Bottom of the lowest band, from local energies, in a square lattice with plane group p4

A particle in the infinite continuum has H = −∇² + V, where

V = 4 C₁ + 2.5 C₂
C₁ = cos x + cos y
C₂ = cos(3x + y) + cos(x − 3y)

Lengths are in units of a/2π and energies of (2πħ/a)²/2m, for a square of side a. Reciprocal vectors G = (h, j) have integer entries, and |G|² = h² + j². Bound the least energy E₀, which is measured from V's mean.

Bounds are rounded outwards (lower ones down, upper ones up). Percentages come from the printed numbers.

Term by term V ≥ −(4×2 + 2.5×2) = −13, and subdividing the cell proves V ≥ v = −9.85. To improve on E₀ ≥ −9.85, write H = (∇ + ∇S)†·(∇ + ∇S) + ε, with S real and periodic. Here ε = V + ∇²S − |∇S|² is the local energy of exp(−S). The first term is nonnegative and annihilates exp(−S), so min ε ≤ E₀ ≤ max ε (Barta).

Build S from C₁ and C₂. Each symmetrized wave C below has −∇²C = tC, so its coefficient in ∇Cᵢ·∇Cⱼ is that in CᵢCⱼ times (tᵢ + tⱼ − t)/2.

wave | t | size at most
C₁ | 1 | 2
C₂ | 10 | 2
C₃ = cos x cos y | 2 | 1
C₄ = cos 2x + cos 2y | 4 | 2
C₅ = cos(2x + y) + cos(x − 2y) | 5 | 2
C₆ = cos 3x + cos 3y | 9 | 2
C₇ = cos(3x + 2y) + cos(2x − 3y) | 13 | 2
C₈ = cos(4x + y) + cos(x − 4y) | 17 | 2
C₉ = cos(4x − 2y) + cos(2x + 4y) | 20 | 2
C₁₀ = cos(6x + 2y) + cos(2x − 6y) | 40 | 2

C₁² = 1 + 2 C₃ + (1/2) C₄, so |∇C₁|² = 1 − (1/2) C₄
C₁C₂ = (1/2) C₅ + (1/2) C₆ + (1/2) C₇ + (1/2) C₈, so ∇C₁·∇C₂ = (3/2) C₅ + (1/2) C₆ − (1/2) C₇ − (3/2) C₈
C₂² = 1 + C₉ + (1/2) C₁₀, so |∇C₂|² = 10 − 5 C₁₀

For S = s₁C₁ + s₂C₂, ε has mean −s₁² − 10 s₂², and its terms include C₁ times 4 − s₁ and C₂ times 2.5 − 10 s₂.

The coefficients 4 and 0.25 would make ∇²S cancel V. Tuned for a term-by-term estimate, S = 0.25 C₂ gives
ε = −0.625 + 4 C₁ + 0.3125 C₁₀.
The waves add up to at most 8.625 in size, so E₀ ≥ −9.25.

Tuned for the true minimum, S = 0.77 C₁ + 0.19 C₂ gives
ε = −0.9539 + 3.23 C₁ + 0.6 C₂ + 0.29645 C₄ − 0.4389 C₅ − 0.1463 C₆ + 0.1463 C₇ + 0.4389 C₈ + 0.1805 C₁₀.
Subdivision proves −5.81 ≤ ε ≤ 7.7 everywhere.

Since min ε is concave in S, it can be maximized numerically, and then proved by subdivision. The listed waves join S in order of their terms' sizes in the last ε above. The shortfall is measured from the upper end of −5.3072 ≤ E₀ ≤ −5.3071, which Ritz's method and a Schur complement give in 418 fully symmetric functions (the ground state is positive, so it has that symmetry).

waves in S | rounded coefficients of C₁, C₂ | E₀ ≥ | relative shortfall | time
C₁ and C₂ | 0.78, 0.19 | −5.804 | 9.4% | 32 ms
+ C₅, C₈ | 0.75, 0.21 | −5.793 | 9.2% | 47 ms
+ C₄, C₆, C₁₀ | 1.3, 0.19 | −5.463 | 2.9% | 0.1 s
+ C₃, C₇, C₉ | 1.5, 0.13 | −5.370 | 1.2% | 0.2 s
+ 10 more from the previous row's ε | 1.7, 0.09 | −5.337 | 0.56% | 0.4 s

Add one wave to C₁ and C₂ and optimize again, for six of the eight others. C₄ with a rounded coefficient of 0.013 gives E₀ ≥ −5.764 (removing 8.0% of the shortfall), C₆ with −0.0024 gives −5.778 (5.2%), C₇ with 0.0014 gives −5.785 (3.8%) and C₁₀ with 0.0023 gives −5.700 (21%). C₅ and C₈ each remove little or nothing.

Second-order perturbation theory gives −4²×1/1 − 2.5²×1/10 ≈ −16.63, which is provably too low, by about 213% of |E₀|.